Weighted clusters for the spin-1/2 Heisenberg model on the bond-decorated face-centred cubic lattice

Spins 1/2 sit on the infinite face-centred cubic lattice with an extra site on every bond. Its 3D cell has seven sites (A, B1 to B6), and B1(0,−1,−1) is B1 shifted by (0,−1,−1) cells. Each cell's twelve bonds are equivalent, with J = 1: A–B1, A–B1(0,−1,−1), A–B2, A–B2(0,−1,0), A–B3, A–B3(−1,0,−1), A–B4, A–B4(−1,1,0), A–B5, A–B5(0,0,1), A–B6, A–B6(1,0,0).
H = Σ J Sᵢ·Sⱼ counts each bond once, with ħ = 1. Bound the ground-state energy per site, e.

Bounds are rounded outwards (lower ones down, upper ones up), and a tiny safety margin can shift even round values. Gaps and percentages come from the printed numbers.

Let c be the mean of ⟨S·S⟩ over the bonds. Then e = (12/7)c. Adding angular momenta shows 12c ≥ −7/2 on a twelve-arm star. Multiplying by 1/7 gives e ≥ −0.5000.

Any state bounds e from above. These repeat a unit along the given cell vectors, perhaps with commuting or disjoint gates on top, so that interval arithmetic can evaluate them on the infinite lattice.
optimized unit | repeated by | e ≤
seven unentangled spins | (1,0,0) (0,1,0) (0,0,1) | −0.4285
seven spins with 12 commuting gates exp(−iθSᶻSᶻ), one a bond, in local axes | (1,0,0) (0,1,0) (0,0,1) | −0.4941
two 14-site clusters | (1,1,1) (1,0,2) (1,−1,−1) | −0.4658
one 14-site cluster joined by two 4-site gates | (1,0,0) (1,−1,1) (0,1,1) | −0.4819

For Anderson's cluster bound, spread one cell's total coupling, 12 for c, over the matching terms in a cluster, to make an operator W. Averaged over its symmetry copies, ⟨W⟩ = 7e in the ground state, so e ≥ λ/7 for its lowest eigenvalue λ. The weights can be tuned, and other terms added with weights that cancel over equivalent places, since neither changes that average. These are six of 47 clusters tried with tuned weights, each the best trade-off of bound and simplicity in its size range, except III, picked as a weaker contrast:
I, A with four of its twelve neighbours: A, B2, B3, B5(0,0,1), B4(−1,1,0)
II, A with seven of its twelve neighbours: A, B1(0,−1,−1), B6, B6(1,0,0), B2, B3, B5(0,0,1), B4(−1,1,0)
III, a hexagon with three of its 30 neighbours and one further site: A, B2, A(0,1,0), B1(0,0,−1), A(0,0,−1), B5, B3(0,0,−1), B4(0,1,0), B6(1,0,0), A(1,0,0)
IV, A with ten of its twelve neighbours: A, B6, B6(1,0,0), B2, B3, B5(0,0,1), B4(−1,1,0), B4, B5, B2(0,−1,0), B3(−1,0,−1)
V, A with its twelve neighbours: A, B1, B2, B3, B4, B5, B6, B2(0,−1,0), B5(0,0,1), B6(1,0,0), B1(0,−1,−1), B3(−1,0,−1), B4(−1,1,0)
VI, a bond with its twelve neighbours and two further sites: A, B1, A(0,1,1), B1(0,−1,−1), B6, B6(1,0,0), B6(0,1,1), B6(1,1,1), B2, B3, B5(0,0,1), B4(−1,1,0), B4, B5, B2(0,−1,0), B3(−1,0,−1)

The table has certified lower bounds on e, with the number of free weights in brackets. The gap is from a row's best bound to the best trial state's energy, relative to that energy's magnitude, 0.4941.
cluster | sites | bonds | equal weights | tuned weights | added pair terms | added four-site terms | gap | seconds
I | 5 | 4 | −0.6429 | none free | none free | none free | 30% | <0.1
II | 8 | 7 | −0.5511 | −0.5511 (2) | −0.5511 (6) | −0.5511 (25) | 12% | 0.3
III | 10 | 12 | −0.6752 | none free | none free | none free | 37% | <0.1
IV | 11 | 10 | −0.5143 | −0.5143 (1) | −0.5143 (7) | −0.5143 (92) | 4.1% | 0.6
V | 13 | 12 | −0.5001 | none free | none free | none free | 1.2% | 0.2
VI | 16 | 15 | −0.5393 | −0.5000 (6) | −0.4988 (27) | not run | 0.95% | 24
On VI, tuned weights close 87% of the gap from −0.5393 and added pair terms 2.7%. The 8 sites of II beat the 10 of III by 0.1241.

Number the sites of V from 1 to 13. Equal weights put 1 for c on 1–2, 1–3, 1–4, 1–5, 1–6, 1–7, 1–8, 1–9, 1–10, 1–11, 1–12, 1–13. For total Sᶻ = 7/2, 9/2, 11/2, 13/2, W's lowest levels are −3.5000, −3.5000, −3.5000, 3.0000, and no other sector goes below the least of them. Interval Cholesky factorization proves W ≥ −3.5001, so e ≥ −0.5001.

The best lower bound is the table's entry for VI with added pair terms, whose certificate isn't printed. So −0.4988 ≤ e ≤ −0.4941, which is 0.0656 to 0.0703 below the unentangled state's −0.4285. Quantum Monte Carlo on 1512 sites at temperature 1/40 gives an uncertified −0.4953 ± 0.0001, 74% of the way from the lower bound to the upper.